Casimir bounds for a Heisenberg magnet in a field on a strip of three triangles

Site i has spin sᵢ and spin vector Sᵢ (ħ = 1). Enclose the lowest eigenvalue E₀ of
  H = 3S₁·S₂ + 3S₁·S₃ + 2S₂·S₃ + 3S₂·S₄ + 2S₃·S₄ + 3S₃·S₅ + 3S₄·S₅ − 8Σᵢ Sᵢᶻ, with spin 1 on sites 1 and 5; 1/2 on sites 2, 3 and 4

Bounds are rounded outwards (lower ones down, upper ones up). Percentages come from the rounded numbers as printed.

Giving each term its own lowest eigenvalue, E₀ ≥ −181/4. Larger blocks can do better, and the addition of angular momenta solves some of them.

If the spins of two groups of sites add up to p ≥ q, the scalar product of their spin vectors is at least −q(p + 1). Two groups of sites whose spins add up to p and q have, at total spin S, a scalar product of at least [S(S+1) − p(p+1) − q(q+1)]/2. When a block's field μ equals one of its allowed values of S, S(S+1)/2 − μS is least there. Allowing single bonds to take shares of the field, write H as the sum of the left sides in
  3[S₁·S₂ − (3/2)(S₁ + S₂)ᶻ] ≥ 3[(15/4 − 2 − 3/4)/2 − 9/4] = −21/4
  (2/3)S₁·S₃ ≥ −(2/3)·(1/2)·2 = −2/3
  (7/3)[S₁·S₃ − (3/2)(S₁ + S₃)ᶻ] ≥ (7/3)[(15/4 − 2 − 3/4)/2 − 9/4] = −49/12
  (3/2)S₂·S₃ ≥ −(3/2)·(1/2)·(3/2) = −9/8
  (1/2)[S₂·S₃ − (S₂ + S₃)ᶻ] ≥ (1/2)[(2 − 2·(3/4))/2 − 1] = −3/8
  3[S₂·S₄ − (S₂ + S₄)ᶻ] ≥ 3[(2 − 2·(3/4))/2 − 1] = −9/4
  (3/2)S₃·S₄ ≥ −9/8
  (1/2)[S₃·S₄ − (S₃ + S₄)ᶻ] ≥ −3/8
  (2/3)S₃·S₅ ≥ −2/3
  (7/3)[S₃·S₅ − (3/2)(S₃ + S₅)ᶻ] ≥ (7/3)[(15/4 − 3/4 − 2)/2 − 9/4] = −49/12
  3[S₄·S₅ − (3/2)(S₄ + S₅)ᶻ] ≥ 3[(15/4 − 3/4 − 2)/2 − 9/4] = −21/4
The shared terms add up: −3·(3/2) − (7/3)·(3/2) = −8 for S₁ᶻ; −3·(3/2) − 1/2 − 3 = −8 for S₂ᶻ; 2/3 + 7/3 = 3 for S₁·S₃, S₃·S₅; −(7/3)·(3/2) − 1/2 − 1/2 − (7/3)·(3/2) = −8 for S₃ᶻ; 3/2 + 1/2 = 2 for S₂·S₃, S₃·S₄; −3 − 1/2 − 3·(3/2) = −8 for S₄ᶻ; −(7/3)·(3/2) − 3·(3/2) = −8 for S₅ᶻ. So E₀ ≥ −101/4 = −25.25.

Allowing stars (a site with some of its neighbours), write H as the sum of the left sides in
  3[S₁·S₂ − (3/2)(S₁ + S₂)ᶻ] ≥ −21/4
  (7/3)[S₁·S₃ − (3/2)(S₁ + S₃)ᶻ] ≥ −49/12
  (1/2)[S₂·S₃ − (S₂ + S₃)ᶻ] ≥ −3/8
  3[S₂·S₄ − (S₂ + S₄)ᶻ] ≥ −9/4
  (1/2)[S₃·S₄ − (S₃ + S₄)ᶻ] ≥ −3/8
  (7/3)[S₃·S₅ − (3/2)(S₃ + S₅)ᶻ] ≥ −49/12
  3[S₄·S₅ − (3/2)(S₄ + S₅)ᶻ] ≥ −21/4
  (5/6)S₃·(S₂ + S₄) ≥ −(5/6)·(1/2)·2 = −5/6
  (2/3)S₃·(S₁ + S₂ + S₄ + S₅) ≥ −(2/3)·(1/2)·4 = −4/3
Here −3·(3/2) − (7/3)·(3/2) = −8 for S₁ᶻ; −3·(3/2) − 1/2 − 3 = −8 for S₂ᶻ; 7/3 + 2/3 = 3 for S₁·S₃, S₃·S₅; −(7/3)·(3/2) − 1/2 − 1/2 − (7/3)·(3/2) = −8 for S₃ᶻ; 1/2 + 5/6 + 2/3 = 2 for S₂·S₃, S₃·S₄; −3 − 1/2 − 3·(3/2) = −8 for S₄ᶻ; −(7/3)·(3/2) − 3·(3/2) = −8 for S₅ᶻ. So E₀ ≥ −143/6 ≥ −23.8334.

Over all pairs of a group with total spin S, Σ Sᵢ·Sⱼ = [S(S+1) − Σ sᵢ(sᵢ+1)]/2. Allowing fully connected groups, write H as the sum of the left sides in
  (12/7)[S₁·S₂ − (3/2)(S₁ + S₂)ᶻ] ≥ (12/7)[(15/4 − 2 − 3/4)/2 − 9/4] = −3
  (20/7)[S₂·S₄ − (S₂ + S₄)ᶻ] ≥ (20/7)[(2 − 2·(3/4))/2 − 1] = −15/7
  (12/7)[S₄·S₅ − (3/2)(S₄ + S₅)ᶻ] ≥ (12/7)[(15/4 − 3/4 − 2)/2 − 9/4] = −3
  (8/7)[S₃·(S₁ + S₅) − (5/2)(S₁ + S₃ + S₅)ᶻ] ≥ (8/7)[(35/4 − 3/4 − 6)/2 − 25/4] = −6
  (4/7)S₃·(S₁ + S₂ + S₄ + S₅) ≥ −(4/7)·(1/2)·4 = −8/7
  (9/7)[S₁·S₂ + S₁·S₃ + S₂·S₃ − 2(S₁ + S₂ + S₃)ᶻ] ≥ (9/7)[(6 − 2 − 2·(3/4))/2 − 4] = −99/28
  (1/7)[S₂·S₃ + S₂·S₄ + S₃·S₄] ≥ (1/7)(3/4 − 3·(3/4))/2 = −3/28
  (9/7)[S₃·S₄ + S₃·S₅ + S₄·S₅ − 2(S₃ + S₄ + S₅)ᶻ] ≥ (9/7)[(6 − 2·(3/4) − 2)/2 − 4] = −99/28
Here 12/7 + 9/7 = 3 for S₁·S₂, S₄·S₅; −(12/7)·(3/2) − (8/7)·(5/2) − (9/7)·2 = −8 for S₁ᶻ, S₅ᶻ; −(12/7)·(3/2) − 20/7 − (9/7)·2 = −8 for S₂ᶻ; 20/7 + 1/7 = 3 for S₂·S₄; −20/7 − (12/7)·(3/2) − (9/7)·2 = −8 for S₄ᶻ; 8/7 + 4/7 + 9/7 = 3 for S₁·S₃, S₃·S₅; −(8/7)·(5/2) − (9/7)·2 − (9/7)·2 = −8 for S₃ᶻ; 4/7 + 9/7 + 1/7 = 2 for S₂·S₃; 4/7 + 1/7 + 9/7 = 2 for S₃·S₄. So E₀ ≥ −629/28 ≥ −22.4643. Allowing bipartite blocks (two groups with every bond between them) gains nothing.

For an upper bound, take the state with
  S₁ + S₅ (spin 2) and S₃ coupled to spin 3/2 up, with scalar product −3/2 and ⟨S₁ᶻ⟩ = ⟨S₅ᶻ⟩ = 9/10, ⟨S₃ᶻ⟩ = −3/10
  S₂ᶻ = S₄ᶻ = 1/2
In a group of sites at its largest spin p, Sᵢ acts as sᵢ/p times the group's spin, and an inner bond gives sᵢsⱼ. The moments follow from a rule: if spins p and q are coupled to total spin S with Sᶻ = S, the first has the mean z component [S(S+1) + p(p+1) − q(q+1)]/(2S + 2). A bond between separate factors of the state gives ⟨Sᵢᶻ⟩⟨Sⱼᶻ⟩. This gives ⟨H⟩ = 3·(9/10)·(1/2) + 3·(−3/4) + 2·(1/2)·(−3/10) + 3·(1/2)·(1/2) + 2·(−3/10)·(1/2) + 3·(−3/4) + 3·(1/2)·(9/10) − 8·(5/2) = −21.65.

Hence −22.4643 ≤ E₀ ≤ −21.65, a gap of 3.8% of the trial energy's depth below the spectrum's mean (at 0). Numerically (uncertified) E₀ ≈ −21.6865, so the lower bound has 96% of the slack.